Blume–Emery–Griffiths model on the two-sublattice honeycomb lattice, with J₁, J₂, K₁ and D

The infinite two-sublattice honeycomb lattice consists of the integer points (x, y) with x − y ≡ 1 (type A) or 2 (type B) mod 3, with metric R² = x² + xy + y². Each site has a spin S = 0 or ±1, and H = Σ J SᵢSⱼ + Σ K Sᵢ²Sⱼ² + Σ D Sᵢ², counting each pair once, with couplings labelled by symmetry class.

class | R² | example | pairs per site
1 | 1 | (1,0) to (0,1), A–B | 3/2
2 | 3 | (1,0) to (0,2), A–A | 3/2

Bound the ground-state energy per site, E₀, for (J₁, J₂, K₁, D) = (−5, 5, −2, 1), (−3, 1, 2, −1), (3, 3, 1, 1) and (3, 1, 1, 1).

With spatial averages Q = ⟨S²⟩, C = ⟨SᵢSⱼ⟩ and X = ⟨Sᵢ²Sⱼ²⟩, the energy per site is E = (3/2)J₁C₁ + (3/2)J₂C₂ + (3/2)K₁X₁ + (1/2)DQ_A + (1/2)DQ_B. An inequality that holds in every state of a small cluster can be averaged over all the cluster's symmetry images. That makes it a linear constraint on these moments in any configuration, periodic or not. Below, a, b, c, … are the values on a cluster's sites, in order, and brackets give the classes of their pairs. Each step adds a constraint that the last optimum violates, and minimizes E again. The steps were picked from a wider search, with the final certificate known.

For (−5, 5, −2, 1), E = (1/2)Q_A + (1/2)Q_B − (15/2)C₁ + (15/2)C₂ − 3X₁. Term by term, E ≥ −18 at the moments (Q_A, Q_B, C₁, C₂, X₁) = (0, 0, 1, −1, 1).
On the pair a (1,0), b (0,1) [types AB; in class 1], b² − a²b² ≥ 0 in all 3² states, so L₁ = Q_B − X₁ ≥ 0. It was −1 at the last optimum; now linear programming gives E ≥ −35/2 at (0, 1, 1, −1, 1).
On (1,0), (0,2) [types AA; in class 2], a² + b² + 2ab ≥ 0 in all 3² states, so L₂ = Q_A + C₂ ≥ 0. It was −1; now E ≥ −17 at (1, 1, 1, −1, 1).
On the triangle a (1,0), b (0,1), c (0,2) [types ABA; ab, bc in class 1; ac in 2], a² + 2b² + c² − 2ab + 2ac − 2bc − a²b² − b²c² ≥ 0 in all 3³ states, so L₃ = Q_A + Q_B − 2C₁ + C₂ − X₁ ≥ 0. It was −2; now E ≥ −41/4 at (1, 1, 1/2, −1, 0).
On the sites of L₁, −a² − b² + a²b² ≥ −1 in all 3² states, so L₄ = 1 − Q_A − Q_B + X₁ ≥ 0. It was −1; now E ≥ −19/2 at (1, 1, 0, −1, 1).
On (1,0), (−1,1), (0,2) [types AAA; all pairs in class 2], ab + ac + bc ≥ −1 in all 3³ states, so L₅ = 1 + 3C₂ ≥ 0. It was −2; now E ≥ −7 at (1, 1, 1/3, −1/3, 1).
The certificate is E + 7 = (15/4)L₃ + (3/4)L₄ + (5/4)L₅ + (5/2)(1 − Q_A) + (5/2)(1 − Q_B), in which no term is negative. From above, a search of periodic cells suggests S = −1 where x − y ≡ 1, 2 mod 6; otherwise S = +1 (4-site cell). Per cell SᵢSⱼ sums to 2 over 6 and −2 over 6 pairs, which matches the optimum, so E₀ = −7.
Relative to the ordering energy (a uniformly random configuration’s energy minus this one’s), −2/3 + 7 = 19/3, the gap went 174%, 166%, 158%, 51%, 39%, 0, and dropping one constraint reopens it to 84% (L₃), 12% (L₄) or 39% (L₅). For general couplings the multipliers are −3J₁/4 on L₃, (6K₁ − 3J₁)/4 on L₄, (J₁ + 2J₂)/4 on L₅, (−3K₁ − D)/2 on (1 − Q_A) and (−3K₁ − D)/2 on (1 − Q_B). Varying K₁ alone, the proof holds for −5/2 ≤ K₁ ≤ −1/3.

For (−3, 1, 2, −1), E = −(1/2)Q_A − (1/2)Q_B − (9/2)C₁ + (3/2)C₂ + 3X₁. With L₁ to L₅, E ≥ −7/2 at (1, 0, 1, 1, 0).
On the sites of L₁, −ab + a²b² ≥ 0 in all 3² states, so L₆ = −C₁ + X₁ ≥ 0. It was −1; now E ≥ −5/3 at (1, 1/3, 1/3, −1/3, 1/3).
On the centred triangle a (1,0), b (−1,1), c (0,1), d (0,2) [types AABA], add these lines, whose means follow the arrows:
  a² + b² + d² → 3Q_A
  2c² → 2Q_B
  −3(ac + bc + cd) → −9C₁
  2(ab + ad + bd) → 6C₂
Over 3⁴ states the least sum is 0, so L₇ = 3Q_A + 2Q_B − 9C₁ + 6C₂ ≥ 0. It was −4/3; now E ≥ −7/5 at (1, 3/5, 3/5, 1/5, 3/5).
On the centred triangle a (1,0), b (−1,1), c (0,1), d (0,2) [types AABA; ac, bc, cd in 1; ab, ad, bd in 2], 2c² + ab − 2ac + ad − 2bc + bd − 2cd ≥ −1 in all 3⁴ states, so L₈ = 1 + 2Q_B − 6C₁ + 3C₂ ≥ 0. It was −4/5; now E ≥ −4/3 at (2/3, 1, 2/3, 1/3, 2/3).
The certificate is E + 4/3 = L₄ + 2L₆ + (1/6)L₇ + (1/6)L₈ + (1/6)(1 − Q_B). Take S = 0 at (1,0); otherwise S = +1, with periods (3,0), (0,3) (6-site √3×√3 cell). Per cell SᵢSⱼ sums to 6 over 9 and 3 over 9 pairs, which matches the optimum, so E₀ = −4/3.
Relative to the ordering energy, 2/3 + 4/3 = 2, the gap went 108%, 17%, 3.3%, 0, and dropping one constraint reopens it to 33% (L₄), 90% (L₆), 17% (L₇) or 3.3% (L₈). The simpler choice of S = −1 everywhere has moments (1, 1, 1, 1, 1), so the certificate's nonzero term is L₇ = 2, and it lies (1/6)·2 = 1/3 above the lower bound.

For (3, 3, 1, 1), E = (1/2)Q_A + (1/2)Q_B + (9/2)C₁ + (9/2)C₂ + (3/2)X₁. With L₁ to L₈, E ≥ −35/6 at (1/3, 0, −1, −1/3, 0).
On the sites of L₁, ab + a²b² ≥ 0 in all 3² states, so L₉ = C₁ + X₁ ≥ 0. It was −1; now E ≥ −23/6 at (1/3, 1, −1, −1/3, 1).
On the sites of L₅, a² + b² + c² + 2ab + 2ac + 2bc ≥ 0 in all 3³ states, so L₁₀ = Q_A + 2C₂ ≥ 0. It was −1/3; now E ≥ −11/3 at (2/3, 1, −1, −1/3, 1).
On the sites of L₈, 2c² + ab + 2ac + ad + 2bc + bd + 2cd ≥ −1 in all 3⁴ states, so L₁₁ = 1 + 2Q_B + 6C₁ + 3C₂ ≥ 0. It was −4; now E ≥ −17/12 at (2/3, 1/2, −1/6, −1/3, 1/6).
On the sites of L₇, add:
  −2c² → −2Q_B
  ac + bc + cd → 3C₁
  2(ab + ad + bd) → 6C₂
  a²c² + b²c² + c²d² → 3X₁
Over 3⁴ states the least sum is −2, so L₁₂ = 2 − 2Q_B + 3C₁ + 6C₂ + 3X₁ ≥ 0. It was −1; now E ≥ −7/6 at (2/3, 0, 0, −1/3, 0).
The certificate is E + 7/6 = (1/6)L₅ + (3/4)L₉ + (1/2)L₁₀ + (1/2)L₁₁ + (1/4)L₁₂. Take S = −1 at (1,0); S = +1 at (0,2); otherwise S = 0, with periods (3,0), (0,3) (6-site √3×√3 cell). Per cell SᵢSⱼ sums to 0 over 9 and −3 over 9 pairs, which matches the optimum, so E₀ = −7/6.
Relative to the ordering energy, 4/3 + 7/6 = 5/2, the gap went 187%, 107%, 100%, 10%, 0, and dropping one constraint reopens it to 3.3% (L₉), 4.9% (L₁₀), 53% (L₁₁) or 10% (L₁₂). Dropping just L₅ costs nothing. As Q_A = 2/3 − (2/3)L₅ + L₁₀, any configuration within ε of E₀ has 2/3 − 4ε ≤ Q_A ≤ 2/3 + 2ε.

For (3, 1, 1, 1), E = (1/2)Q_A + (1/2)Q_B + (9/2)C₁ + (3/2)C₂ + (3/2)X₁. With L₁ to L₁₂, E ≥ −1 at (0, 1, −1, 1, 1).
On the sites of L₁, a² − a²b² ≥ 0 in all 3² states, so L₁₃ = Q_A − X₁ ≥ 0. It was −1; now E ≥ −3/4 at (1/2, 1, −1/2, 0, 1/2).
On the sites of L₇, add:
  a² + b² + d² → 3Q_A
  2c² → 2Q_B
  3(ac + bc + cd) → 9C₁
  2(ab + ad + bd) → 6C₂
Over 3⁴ states the least sum is 0, so L₁₄ = 3Q_A + 2Q_B + 9C₁ + 6C₂ ≥ 0. It was −1; now E ≥ −2/3 at (2/3, 1, −2/3, 1/3, 2/3).
The certificate is E + 2/3 = (7/4)L₉ + (1/3)L₁₁ + (1/4)L₁₃ + (1/12)L₁₄ + (1/3)(1 − Q_B). Take S = 0 at (1,0); S = +1 at (2,1), (0,2); otherwise S = −1, with periods (3,0), (0,3) (6-site √3×√3 cell). Per cell SᵢSⱼ sums to −6 over 9 and 3 over 9 pairs, which matches the optimum, so E₀ = −2/3.
Relative to the ordering energy, 4/3 + 2/3 = 2, the gap went 17%, 4.2%, 0, and dropping one constraint reopens it to 73% (L₉), 17% (L₁₁), 8.3% (L₁₃) or 4.2% (L₁₄). For general couplings the multipliers are (3J₁ − 6J₂ + 3K₁ + D)/4 on L₉, (3J₁ − 3J₂ − 3K₁ − D)/6 on L₁₁, (3J₁ − 6J₂ − 3K₁ + D)/4 on L₁₃, (6J₂ + 3K₁ + D − 3J₁)/12 on L₁₄ and (3J₁ − 3K₁ − 4D)/6 on (1 − Q_B). Varying K₁ alone, the proof holds for 2/3 ≤ K₁ ≤ 4/3. Below 2/3 the structure is beaten by S = +1 on type A and S = −1 on type B, with moments (1, 1, −1, 1, 1).

The searches whose results were kept took 0.3 s.